Metropolis dynamics of an Ising chain with second-neighbour coupling

Each site of an infinite chain has a spin + or −. A configuration's weight has a factor 4 for each pair of equal neighbours, 1/3 for each equal pair at distance 2 and 4 for each + spin. Each site flips at the rate min(1, new weight/old weight). Bound the generator's gap Δ in equilibrium.

All bounds are rounded outwards (lower ones down, upper ones up), and the certificate's g − Σa is rounded down. The percentage width comes from the printed bounds, as does the percentage after “at least”, which is rounded down.

Minus the generator is H = Σhᵢ, where hᵢ flips site i (the dot), and is a projector times the sum g of its two rates:
context | + → − | − → + | g
++·++ | 9/64 | 1 | 73/64
++·+− −+·++ | 1/64 | 1 | 65/64
++·−+ +−·++ | 1 | 4/9 | 13/9
++·−− +−·+− −+·−+ −−·++ | 1/4 | 1 | 5/4
+−·−+ | 1 | 1/36 | 37/36
+−·−− −−·−+ | 1 | 1/4 | 5/4
−+·+− | 1/576 | 1 | 577/576
−+·−− −−·+− | 1/36 | 1 | 37/36
−−·−− | 4/9 | 1 | 13/9

Path coupling gives Δ ≥ κ if a one-site difference between two copies always heals faster, by κ, than it spreads. It spreads to a neighbour at the difference of that neighbour's two flip rates. The worst contexts, one for each net rate:
context | healing rate | spreading rates at offsets −2,−1,1,2 | net
++−−·−−++ | 13/9 | 5/9, 3/4, 3/4, 5/9 | −7/6
++−+·−−−− | 37/36 | 0, 3/4, 3/4, 3/4 | −11/9
++++·+−−+ | 65/64 | 1/8, 55/64, 3/4, 5/9 | −367/288
+−−+·−−−− | 37/36 | 5/9, 5/12, 3/4, 3/4 | −13/9
+−−+·+−−+ | 577/576 | 5/9, 3/4, 3/4, 5/9 | −103/64
So it fails.

On 2 free sites (in parentheses) between fixed ones, the slowest blocks of H are
++(++,+−,−+,−−)++: [[162,−81,−81,0], [−576,1152,0,−576], [−576,0,1152,−576], [0,−256,−256,512]]/576, characteristic polynomial x(x − 2)(288x² − 913x + 409), eigenvalues 0, 0.540, 2, 2.63
++(++,+−,−+,−−)+− (and 1 more with this spectrum): [[90,−9,−81,0], [−576,1152,0,−576], [−576,0,720,−144], [0,−256,−576,832]]/576, characteristic polynomial x(2304x³ − 11176x² + 16306x − 7015), eigenvalues 0, 0.781, 1.54, 2.53
+−(++,+−,−+,−−)−+: [[2,−1,−1,0], [−4,8,0,−4], [−4,0,8,−4], [0,−1,−1,2]]/4, eigenvalues 0, 1/2, 2, 5/2
+−(++,+−,−+,−−)−− (and 1 more with this spectrum): [[10,−1,−9,0], [−36,72,0,−36], [−36,0,52,−16], [0,−9,−36,45]]/36, characteristic polynomial x(648x³ − 3222x² + 4877x − 2125), eigenvalues 0, 0.756, 1.78, 2.43

On 3 free sites, the slowest blocks of H are
++(+++,++−,+−+,+−−,−++,−+−,−−+,−−−)++: [[243,−81,−81,0,−81,0,0,0], [−576,1161,0,−576,0,−9,0,0], [−576,0,1728,−576,0,0,−576,0], [0,−256,−256,656,0,0,0,−144], [−576,0,0,0,1161,−9,−576,0], [0,−576,0,0,−576,1728,0,−576], [0,0,−256,0,−256,0,656,−144], [0,0,0,−576,0,−16,−576,1168]]/576, eigenvalues 0, 0.539, 0.779, 2.10, 2.33, …
++(+++,++−,+−+,+−−,−++,−+−,−−+,−−−)+− (and 1 more with this spectrum): [[171,−9,−81,0,−81,0,0,0], [−576,1161,0,−576,0,−9,0,0], [−576,0,1296,−144,0,0,−576,0], [0,−256,−576,976,0,0,0,−144], [−576,0,0,0,1153,−1,−576,0], [0,−576,0,0,−576,1728,0,−576], [0,0,−256,0,−256,0,528,−16], [0,0,0,−576,0,−16,−576,1168]]/576, eigenvalues 0, 0.539, 0.968, 2.03, 2.10, …

A short certificate, checked exactly, is M = 0.5{h₁,h₂} + 0.5{h₂,h₃} + {h₁,h₃} + ΣᵢΣ_P aᵢ(P) g(P) Pᵢ ≥ 0, where h = Σg(P) P, with one projector P for each context:
context | g | a₁, a₂, a₃ | g − Σa
++·++ | 73/64 | 0.17, 0.6, 0.18 | 0.190625
++·+− | 65/64 | −0.45, 1.15, 0.12 | 0.195625
++·−+ | 13/9 | 0.75, 0.04, 0.46 | 0.194
++·−− | 5/4 | 0.6, 0.14, 0.32 | 0.19
+−·++ | 13/9 | 0.47, 0.05, 0.73 | 0.194
+−·+− | 5/4 | 1.05, −0.15, 0.16 | 0.19
+−·−+ | 37/36 | 0.4, −0.1, 0.53 | 0.197
+−·−− | 5/4 | 1, −0.2, 0.26 | 0.19
−+·++ | 65/64 | 0.1, 1.2, −0.48 | 0.195625
−+·+− | 577/576 | −0.6, 2.1, −0.69 | 0.191
−+·−+, −−·−+ | 5/4 | 0.2, −0.2, 1.06 | 0.19
−+·−− | 37/36 | 0.5, 0.1, 0.23 | 0.197
−−·++ | 5/4 | 0.35, 0.15, 0.56 | 0.19
−−·+− | 37/36 | 0.2, 0.1, 0.53 | 0.197
−−·−− | 13/9 | 0.6, 0.05, 0.6 | 0.194
The anticommutators have total weight 1 at each distance up to 2, as in H², and farther terms commute and have products ≥ 0. So the translates of M add up to at most H² − 0.19H, and Δ ≥ 0.19.

The transfer matrix on ++, +−, −+, −− is [[16,3,0,0], [0,0,4,12], [48,1,0,0], [0,0,12,4]]/3. From 81x⁴ − 540x³ + 540x² − 1920x − 16384 = 0 its top eigenvalue is 6.833, with left vector (1, 0.1509, 0.09372, 0.1098) and right (1, 1.499, 2.415, 1.756). Unrounded, these give P(+++) = 0.47438, P(++−) = 0.13337, P(+−+) = 0.04322, P(+−−) = 0.09431, P(−++) = 0.13337, P(−+−) = 0.00417, P(−−+) = 0.09431, P(−−−) = 0.02287.

Upper bounds. A test function Σₓe^(ikx)uₓ gives Δ ≤ f/S, its Dirichlet form over its variance, per site. Below, [w] is 1 where the string w occurs and 0 elsewhere. For u = spin at k = π/3, f sums probability × rate × |change|² over one direction of each move that contributes: +(−→+)+ 0.043223 × 1 × 4; ++(−→+)−+ 0.073610 × 4/9 × 4; ++(−→+)−− 0.017847 × 1 × 4; −+(−→+)− 0.0028569 × 1 × 4; +−(−→+)++ 0.073610 × 4/9 × 4; +−(−→+)+− 0.0022994 × 1 × 4; +−(−→+)−+ 0.014813 × 1/36 × 4; +−(−→+)−− 0.0035913 × 1/4 × 4; −−(−→+)+ 0.018404 × 1 × 4; −−(−→+)−+ 0.0035913 × 1/4 × 4; −−(−→+)−− 0.00087072 × 1 × 4. S is the Fourier sum of the covariances at all distances, and both come from unrounded values. The best few distinct bounds from each length of string, with k the best multiple of π/2 or π/3 for each u:
u | mean | covariance at distance 0, 1, … | k | S | f | Δ ≤
spin | 0.491 | 0.759, 0.209, −0.151 | π/3 | 1.356 | 0.6126 | 0.452
[++] | 0.608 | 0.238, 0.105, 0.000919 | π/3 | 0.4491 | 0.2365 | 0.527
[+−] | 0.138 | 0.119, −0.0189, −0.0176 | π/3 | 0.1284 | 0.09972 | 0.777
[+++] | 0.474 | 0.249, 0.145, 0.0640 | π/3 | 0.3622 | 0.2714 | 0.750
[++−] | 0.133 | 0.116, −0.0178, −0.0178 | π/3 | 0.1301 | 0.1008 | 0.775
[++++] | 0.370 | 0.233, 0.152, 0.0885, 0.0390 | 0 | 0.764 | 0.617 | 0.808
Optimizing u on 3, 4, 5, 7, 9 sites (4, 8, 16, 64, 256 parameters, 0.5 s) gives Δ ≤ 0.437, 0.4284, 0.4266, 0.4259, 0.4258 at k = 3π/8.

Lower bounds. Let εₘ be the least nonzero level of m consecutive terms with the worst fixed boundary. Terms more than 2 apart commute, so their products are ≥ 0, and ‖h‖ ≤ 13/9. Squaring the block and adding its translates, as Knabe did, then gives Δ ≥ (mεₘ − 2² × 13/9)/(m − 2), which no length below makes positive. More flexibly, a semidefinite program makes Σᵢⱼhᵢhⱼ/(m − |i − j|) − γΣhᵢ/m + Y⊗1 − 1⊗Y ≥ 0 on the block, where Y acts on the excited states of m − 1 terms, within each class of strings that they connect. Over all translates Y cancels and only distant products are missing, so H² ≥ γH and Δ ≥ γ.
m | largest matrix | εₘ ≥ | that boundary | unknowns in Y | γ | seconds
3 | 8 | 0.5391 | ++…+− | 96 | 0.274 | 0.06
4 | 16 | 0.5256 | ++…−− | 448 | 0.391 | 0.1
5 | 32 | 0.4760 | ++…++ | 1920 | 0.411 | 2
6 | 64 | 0.4775 | ++…+− | 7936 | 0.4207 | 69
7 | 128 | 0.4694 | ++…++ | – | not run | 0.1
8 | 256 | 0.4582 | ++…++ | – | not run | 0.5

What mattered at m = 5. Each version of that inequality is limited by a worst block state (uncertified), whose products at distance 0, 1, … add up to about the best γ, in units of its energy. With Y = 0 it has 16, 34, <1, 34, 16% of its energy on successive terms, whereas Y forces equal shares.
version | % of its energy in the leading contexts | products by distance | γ
Y = 0 | ++·++: 39, ++·−+: 20, +−·++: 20, ++·−−: 8, the rest: 13 | 1.281, −0.641, −0.489, 0.015, 0.0001 | 0.166
no products beyond distance 2 | ++·++: 32, ++·−+: 19, +−·++: 19, ++·−−: 9, the rest: 21 | 1.279, −0.408, −0.532 | 0.339
full | ++·++: 31, ++·−+: 19, +−·++: 19, ++·−−: 10, the rest: 21 | 1.285, −0.409, −0.491, 0.022, 0.004 | 0.411

So 0.4207 ≤ Δ ≤ 0.4258, a width of 1.2% of the upper bound. The level ε₈ exceeds Δ by at least 7.6%.